Pairing of 39 active neutrons in the orbits above ²⁰⁸Pb: quasi-spin bounds

Above a frozen core, the model keeps five levels (g9/2, i11/2, j15/2, d5/2, s1/2) at ε = 0, 0.8, 1.4, 1.6, 2 MeV, with room for 5, 6, 8, 3, 1 time-reversed pairs. Of the 39 neutrons, one in j15/2 stays unpaired (seniority 1), and its fixed energy 1.4 is left out. With p_j pairs in level j, and S₊ = Σ S_j₊ creating a pair in any state,
H = 1.6 p₂ + 2.8 p₃ + 3.2 p₄ + 4 p₅ − G S₊S₋, G = 0.25 MeV.
Bound the lowest energy E in this sector.

Bounds are rounded outwards (lower ones down, upper ones up), and the terms that go into them to the safe side. Gaps come from the printed numbers, unless stated otherwise.

Blocking leaves Ω = 5, 6, 7, 3, 1 places for 19 pairs. The levels are quasi-spins 5/2, 3, 7/2, 3/2, 1/2, with S_j₊S_j₋ = p_j(Ω_j − p_j + 1). The Fermi sea p = (5, 6, 7, 1, 0) gives E ≤ 32.4 − 0.25·(5·1 + 6·1 + 7·1 + 1·3) = 27.15. The total quasi-spin is ≤ 11, so its Casimir gives S₊S₋ ≤ 19·4 = 76 and E ≥ 32.4 − 0.25·76 = 13.4. The state φ that attains 76 fills each level to 19/22, and has energy (19/22)·42.8 − 19 ≤ 17.97.

Hole pairs as bosons. The full levels have Σ 2ε_jΩ_j = 42.8, and S₊S₋ = S₋S₊ + 16. Since Ω_j − p_j ≥ S_j₋S_j₊/Ω_j, Cauchy–Schwarz shows that each of the 3 missing pairs takes away at most z, for any z > 4 with G Σ Ω_j/(z − 2ε_j) ≤ 1. At z = 7.698 that sum is 0.25·(5/7.698 + 6/6.098 + 7/4.898 + 3/4.498 + 1/3.698) < 1, so E ≥ 42.8 − 4 − 3·7.698 ≥ 15.70.

Cauchy–Schwarz. Here the hole ordering S₊S₋ = S₋S₊ + 16 does better. With weights w = 0.167, 0.254, 0.332, 0.175, 0.072 of sum 1, S₋S₊ ≤ Σ S_j₋S_j₊/w_j, so H ≥ Σ f_j(p_j) − 4 with convex f_j:
f₁ = −(0.25/0.167)(p + 1)(5 − p), increments −4.49, −1.50, 1.50, 4.49, 7.49
f₂ = 1.6 p − (0.25/0.254)(p + 1)(6 − p), increments −2.34, −0.37, 1.60, 3.57, 5.54, 7.51
f₃ = 2.8 p − (0.25/0.332)(p + 1)(7 − p), increments −0.97, 0.54, 2.05, 3.55, 5.06, 6.57, 8.07
f₄ = 3.2 p − (0.25/0.175)(p + 1)(3 − p), increments 1.77, 4.63, 7.49
f₅ = 4 p − (0.25/0.072)(p + 1)(1 − p), increments 7.47
The 19 smallest increments end at 7.49 (next: 7.49) and give p = (5, 5, 6, 2, 1), so E ≥ 0 + 2.094 + 11.528 + 2.114 + 4 − 4 ≥ 15.73.

Two-level pieces. Write H as a sum of four pieces, each with one step of the spectrum and a share of G, so that E is at least the sum of their minima. With q pairs above level k, a piece is tridiagonal in q, for two quasi-spins that Perron–Frobenius makes maximal.
k | piece | quasi-spins | q | lowest ≥
1 | 1.6 q − 0.0725 S₊S₋ | 5/2, 17/2 | 14 to 17 | 17.485
2 | 1.2 q − 0.095 S₊S₋ | 11/2, 11/2 | 8 to 11 | 3.735
3 | 0.4 q − 0.035 S₊S₋ | 9, 2 | 1 to 4 | −1.387
4 | 0.8 q − 0.0475 S₊S₋ | 21/2, 1/2 | 0 to 1 | −3.047
Piece 1 has diagonal (17.9775, 20.1575, 22.6275, 25.3875) and off-diagonal −0.0725·(15, 16, √153). Shifted by −17.485, its pivots are 0.493, 0.271, 0.180, 3.4 > 0.
Piece 2 has diagonal (5.515, 6.335, 7.535, 9.115) and off-diagonal −0.095·(√297, 20, √297). Shifted by −3.735, its pivots are 1.78, 1.09, 0.501, 0.026 > 0.
Piece 4 has diagonal (−2.7075, −2.6675) and off-diagonal −0.0475·(√57). Shifted by 3.047, its pivots are 0.340, 0.00069 > 0.
Summing all four, E ≥ 16.786.

Barta. No off-diagonal element of H is positive, so E is at least the least local energy Hψ/ψ of any ψ > 0. With the amplitude Π x_j^p_j on each placement of the 19 pairs, Hψ/ψ = Σ 2ε_j p_j − G[19 + (Σ p_j/x_j)(Σ (Ω_j − p_j) x_j)]. For x = 1, 0.792, 0.636, 0.584, 0.483, the five lowest of the 30 fillings p and the highest are
(2, 6, 7, 3, 1): 42.8 − 0.25·(19 + 27.7895·3) ≥ 17.207
(5, 6, 7, 1, 0): 32.4 − 0.25·(19 + 25.2944·1.651) ≥ 17.209
(5, 3, 7, 3, 1): 38 − 0.25·(19 + 27.0016·2.376) ≥ 17.211
(5, 6, 4, 3, 1): 34.4 − 0.25·(19 + 26.0725·1.908) ≥ 17.213
(5, 6, 7, 0, 1): 33.2 − 0.25·(19 + 25.6525·1.752) ≥ 17.214
(3, 6, 7, 3, 0): 38.8 − 0.25·(19 + 26.7191·2.483) ≥ 17.464
So E ≥ 17.207.

The projected BCS state (S₁₊ + 0.78 S₂₊ + 0.63 S₃₊ + 0.58 S₄₊ + 0.48 S₅₊)¹⁹|blocked⟩/19! has a squared norm of about 0.00934, the t¹⁹ coefficient of (1 + t)⁵ (1 + 0.6084 t)⁶ (1 + 0.3969 t)⁷ (1 + 0.3364 t)³ (1 + 0.2304 t). It has ⟨p⟩ ≈ 4.65, 5.33, 5.85, 2.43, 0.740 and, from unrounded values, Σ 2ε_j⟨p_j⟩ ≤ 35.64302 and ⟨S₊S₋⟩ ≥ 73.49511, so E ≤ 35.64302 − 0.25·73.49511 ≤ 17.2693. Barta's least and greatest local energies Hψ/ψ for a converged ψ > 0 (30 components, 10 ms) give 17.2689 ≤ E ≤ 17.2690, with ⟨p⟩ ≈ 4.65, 5.34, 5.84, 2.43, 0.741. That upper bound is a gain of 9.881 MeV on the sea, of which this projected state misses 0.0030%.

The column G = 0.25 gives the gap from each lower bound above to 17.2690, as a share of that gain. The other two use their own gains, and retuned, unrounded bounds.
method | G = 0.0625 | G = 0.25 | G = 1 | time
Casimir | 240% | 39% | 8.6% | <1 ms
bosons | 91% | 16% | 5.7% | 0.1 s
Cauchy–Schwarz | 64% | 16% | 12% | 40 ms
two-level pieces | 67% | 4.9% | 0.25% | 50 ms
Barta | 11% | 0.63% | 0.036% | 20 ms